Bose–Bose mixture on the cross-linked ladder at filling 1/4 + 1/4

Each site of the infinite cross-linked ladder (two legs, with both diagonals in every square) holds any number of bosons a and b, with n = n_a + n_b. A site has 2 leg bonds, 1 rung bond and 2 diagonal bonds.
H = −Σ_leg K_ij − Σ_rung K_ij − 3 Σ_diagonal K_ij + Σ u_i, with K_ij = a_i†a_j + b_i†b_j + h.c. and u = 50n_a(n_a − 1) + 100n_b(n_b − 1) + 75n_a n_b.
Bound e, the lowest energy per site at mean density ⟨n_a⟩ = 1/4 and ⟨n_b⟩ = 1/4.

Bounds and percentage ranges are rounded outwards (lower ends down, upper ends up). Gaps and other percentages come from the printed numbers.

Anderson's bound writes H as a sum of overlapping cluster Hamiltonians h, each at least its lowest level. Single bonds need no chemical potential here. Each h conserves N = Σ n, so small N can be diagonalized (levels at or near the minimum are rounded down, to certified floors). For the tail of large N, h is bounded by a sum of one-site floors, since ±K_ij ≤ n_i + n_j, and minimizing over the composition gives u ≥ (575/12)n² − 50n_a − 100n_b. Of the coefficients of n_a and n_b, the lower is used for n.
A leg bond has h = −K₁₂ + (1/9)(u₁ + u₂). On |a, b⟩, |ab, 0⟩ (symmetrized) it is [0, −2; −2, 25/3]. For N = 0…4 the lowest levels, with their (N_a, N_b), are 0, −1.0001 (1, 0), −0.455 (1, 1), 6.732 (2, 1), 16.137 (2, 2). For whole n the floor is (575/108)n² − (109/9)n ≥ 10n − 619/27 on each end, so h ≥ 10N − 1238/27, which is at least 4.1481 from N = 5 on.
A rung bond has the same h as a leg bond.
A diagonal bond has 3 times the h of a leg bond.
So e ≥ −1.0001 + 1/2 × (−1.0001) − 3.0003 ≥ −4.501.

Trial states bound e from above. The best Gutzwiller product of one-site states that was found has probabilities P(0), P(1), … ≈ 0.503, 0.495, 0.002, <0.001, … with |⟨a⟩| = 0.39 and |⟨b⟩| = 0.38. From its unrounded amplitudes, on-site energy 0.2204 and hopping −2.6877 give e ≤ −2.467. Products of clusters of 2 sites, holding 1/2 of the diagonal bonds, give −2.557. Matrix-product states of bond dimension 2, 4, 8 and 12 give −2.659, −2.754, −2.765 and −2.766.

In the table, a cluster's bonds first have equal weights within a class, each with its share of its ends. Then each u, n_a, n_b and bond gets its own weight. The chemical potential is optimized for every entry. Sectors up to the listed N (lower for a row's smaller clusters) are certified one by one, on symmetric states, which hold the lowest level by Perron–Frobenius. A 4-clique is four mutually bonded sites, and also counts as two triangles on one bond. Gaps from the reweighted bounds to −2.766 are relative to T = 2.98, the size of the hopping energy in the matrix-product state.
clusters | sites | N ≤ | states in the largest sector | e ≥ (equal) | e ≥ (reweighted) | gap | seconds
bonds | 2, 2, 2 | 18 | 50 | −4.501 | −4.501 | 58% | 2
pairs of adjacent bonds of one class + rung bonds | 3, 3, 2 | 8 | 117 | −3.546 | −3.524 | 25% | 1
triangles | 3 | 8 | 225 | −3.529 | −3.523 | 25% | 0.8
4-cliques | 4 | 10 | 784 | −3.518 | −3.518 | 25% | 0.8
two triangles on one bond | 4, 4, 4 | 10 | 1640 | −3.464 | −3.361 | 20% | 7

Once averaged over the lattice's symmetries, a state has the same ⟨n⟩, ⟨u⟩ and ⟨K⟩ throughout each class, and reweighting exploits that. The optimum of the equally weighted two triangles on one bond has these uncertified averages:
part | averages | its best share of the class's u or K
α: 4 sites of degree 3 | ⟨n⟩ = 0.50, ⟨u⟩ = 0.18 | 0.24
2 rung bonds α–α | ⟨K⟩ = 0.63 | 0.24
2 diagonal bonds α–α | ⟨K⟩ = 0.91 | 0.16
2 leg bonds α–α | ⟨K⟩ = 0.64 | 0.48
β: 1 site of degree 3 | ⟨n⟩ = 0.50, ⟨u⟩ = 0.25 | 0.28
γ: 1 site of degree 3 | ⟨n⟩ = 0.50, ⟨u⟩ = 0.22 | 0.03
δ: 2 sites of degree 2 | ⟨n⟩ = 0.50, ⟨u⟩ = 0.21 | 0.23
1 rung bond β–γ | ⟨K⟩ = 0.70 | 0.54
2 diagonal bonds β–δ | ⟨K⟩ = 0.81 | 0.70
2 leg bonds γ–δ | ⟨K⟩ = 0.81 | 0.09
ε: 2 sites of degree 3 | ⟨n⟩ = 0.50, ⟨u⟩ = 0.16 | 0.13
ζ: 2 sites of degree 2 | ⟨n⟩ = 0.50, ⟨u⟩ = 0.13 | 0.09
1 rung bond ε–ε | ⟨K⟩ = 0.57 | 0.22
2 diagonal bonds ε–ζ | ⟨K⟩ = 0.93 | 0.14
2 leg bonds ε–ζ | ⟨K⟩ = 0.58 | 0.43
After reweighting, ⟨u⟩ = 0.23 on sites, ⟨K⟩ = 0.71 on rung bonds, ⟨K⟩ = 0.81 on diagonal bonds and ⟨K⟩ = 0.81 on leg bonds. Leaving the weights of n, of u or of the bonds unoptimized gives −3.365, −3.388 or −3.462. With all weights free, also making equivalent sites agree on every P(n) up to n = 4 adds nothing visible. Thus −3.361 ≤ e ≤ −2.766, and the Gutzwiller bound is too high by 10% to 30% of T.

With the hopping scaled by s, using reweighted 4-cliques:
s | e ≥ | Gutzwiller e ≤
1/4 | −0.847 | −0.575
1/2 | −1.717 | −1.178
3/4 | −2.608 | −1.809
5/4 | −4.446 | −3.152
3/2 | −5.390 | −3.865
2 | −7.322 | −5.366
As e is concave in s, the true hopping energy at s = 1 is at least (−7.322 + 2.766)/1 = −4.556 and at most (−2.766 + 0.847)/0.75 < −2.558.